Delsarte–Yudin and Cohn–Woo three-point bounds for 6 particles on the sphere S³ with the logarithmic repulsion −ln r

N = 6 classical particles lie on the unit sphere in ℝ⁴, and r is the chord between two. The energy E sums −ln r over all 15 pairs, and E₀ is its minimum.

Bounds are rounded outwards (lower ones down, upper ones up). The percentages that pairs and triples leave or close come from the printed bounds.

With t = x·y = 1 − r²/2, a pair has f(t) = −½ ln(2 − 2t). The zonal polynomials of S³ are P₁ = t, P₂ = (4t² − 1)/3, P₃ = 2t³ − t, P₄ = (16t⁴ − 12t² + 1)/5, … By the addition theorem, each structure factor S_k = 1 + (1/3) Σ_pairs P_k(t) is a sum of squares. For h = Σ c_k P_k,
E = 18 c₀ − 3 h(1) + Σ_pairs (f − h) + 3 Σ_(k≥1) c_k S_k,
so E₀ ≥ 18 c₀ − 3 h(1) if h ≤ f and c₁, c₂, … ≥ 0.

Where should h touch f? The uniform moments are ⟨t^j⟩ = 0, 1/4, 0, … If S₁ to S_m vanished, a particle's 5 partners would have Σ t^j = 6⟨t^j⟩ − 1 = −1, 1/2, −1, … up to j = m. Rule m, the Gauss or Radau quadrature for these sums, puts w partners at each root t of a polynomial. As f's derivatives are nonnegative, its Hermite interpolant there is an h ≤ f. Each has c_k ≥ 0, and proves E₀ ≥ 3 Σ w f. The last column is the rule's own 1 + Σ w P_(m+1)(t), which no real configuration can make negative. All entries are calculated from the unrounded t and w.
m | polynomial | t (w) | f(t) | lower bound | S_(m+1)
1 | 5t + 1 | −1/5 (5) | −0.4377 | −6.567 | −0.40
2 | (t + 1)(8t + 1) | −1 (0.43), −1/8 (4.57) | −0.6931, −0.4055 | −6.4519 | 1.1
At m = 3, 2t² + 6t + 1 has a root outside (−1, 1). Rule 2 has S₄ = 2.2, S₅ = 0.047, S₆ = 1.0, S₇ = 1.1, S₈ = 1.6, and nothing negative up to k = 14, so by duality those degrees add nothing.

For an explicit h of degree 2, round the nodes to −1, −0.1, −0.1 (doubled where h is tangent). Calculated unrounded and shown to 5 decimals, f's divided differences are
order 0: −0.69315, −0.39423, −0.39423
order 1: 0.33213, 0.45455
order 2: 0.13602
h = −0.69315 + 0.33213(t + 1) + 0.13602(t + 1)(t + 0.1)
= −0.34741 + 0.48175t + 0.13602t²
= −0.31341 + 0.48175 P₁ + 0.10201 P₂.
Here f − h = (t + 1)(t + 0.1)² f⁽³⁾(ξ)/6 ≥ 0, h(1) = 0.27035 and E₀ ≥ −6.453.

Could real particles follow rule 2? Call its shells A, B. The polynomials ℓ_a = Σ ℓ_ak P_k that are 1 on shell a and 0 on the others are −0.1429 − 1.1429 P₁, 1.1429 + 1.1429 P₁. Sums of their products would be uniform averages, so a pair in shell c, at t, would carry 6 Σ ℓ_ak ℓ_bk P_k(t)/n_k − ℓ_a(1)δ_bc − ℓ_b(1)δ_ac triangles with the other sides a and b, where n_k = 1, 4 counts harmonics. The table uses the unrounded t and ℓ.
ab on c | Gram determinant | count
AA on A | −4 | 0.735
AB on A | −1.266 | −1.306
BB on A | −0.063 | 5.878
AA on B | −1.266 | −0.122
AB on B | −0.063 | 0.551
BB on B | 0.949 | 3.02
The count is negative for AB on A and AA on B. The count is positive, although a negative determinant forbids the triangle, for AA on A, BB on A and AB on B.

For three distinct particles x, y, z let u = x·y, v = x·z, p = y·z − uv and q = (1 − u²)(1 − v²). The zonal polynomials of the azimuths about x become Q₀ = 1, Q₁ = p, Q₂ = (3p² − q)/2, Q₃ = (5p³ − 3pq)/2, Q₄ = (35p⁴ − 30p²q + 3q²)/8, Q₅ = (63p⁵ − 70p³q + 15pq²)/8, … Averaged over triples, M_k[i, j] = 4⟨u^i v^j Q_k⟩ + ⟨u^(i+j) (1 − u²)^k⟩ is positive semidefinite, by the same addition theorem, and the Gram determinant requires q ≥ p². A semidefinite program adds this up to total degree D, and interval arithmetic verifies its bound.
D | moments | nearest shells t (w) with w > 0.06, uncertified | lower bound | seconds
4 | 10 | −1 (0.4), −0.4 (0.9), −0.07 (3.7) | −6.4295 | 0.05
6 | 22 | −1 (0.1), −0.69 (0.7), −0.15 (2.8), 0.03 (1.3) | −6.42084 | 0.09
8 | 40 | −0.97 (0.1), −0.45 (1.8), −0.18 (0.2), −0.0004 (2.8) | −6.41625 | 0.3
10 | 66 | −1 (0.1), −0.45 (1.9), −0.004 (2.9) | −6.415756 | 0.6
12 | 101 | −1 (0.1), −0.49 (1.1), −0.43 (0.9), −0.003 (2.9) | −6.415685 | 1.6
14 | 146 | −1 (0.1), −0.48 (1.6), −0.4 (0.3), −0.003 (3) | −6.415600 | 5.0

The best of 1000 numerical descents has, numerically, the same distances around every particle. Its pairs lie at t = −1/2 (×6), 0 (×9), where f = −0.5493, −0.3466. Its verified energy gives −6.415600 ≤ E₀ ≤ −6.414999. Random positions average −3.750, so the correlation energy (the amount that the upper bound saves) is 2.665. Pairs alone leave 1.4% of the correlation energy. Triples close 60.7% of that at D = 4, 84.2% at D = 6, 96.6% at D = 8, 97.9% at D = 10, 98.1% at D = 12 and 98.4% at D = 14, leaving 0.023%.

At D = 4 the gain over pairs (uncertified) falls to 86% without M₀, under 1% without M₁ and 36% without M₂. It stays above 95% without q ≥ p². At D = 14, S₁ to S₄ are 0, 0.011, 1.4, 1.3 in the relaxed optimum (where 0 means under 10⁻⁴) and 0, 0, 1.5, 1.2 in the trial. On the trial, the certificate's slack comes from M₂ (46%), penalized triangles (28%), M₄ (25%) and smaller terms (1%). No pair's slack can exceed the gap, so interval bounds on it show that a ground state has every r in [0.42, 0.49] or [0.8, 2].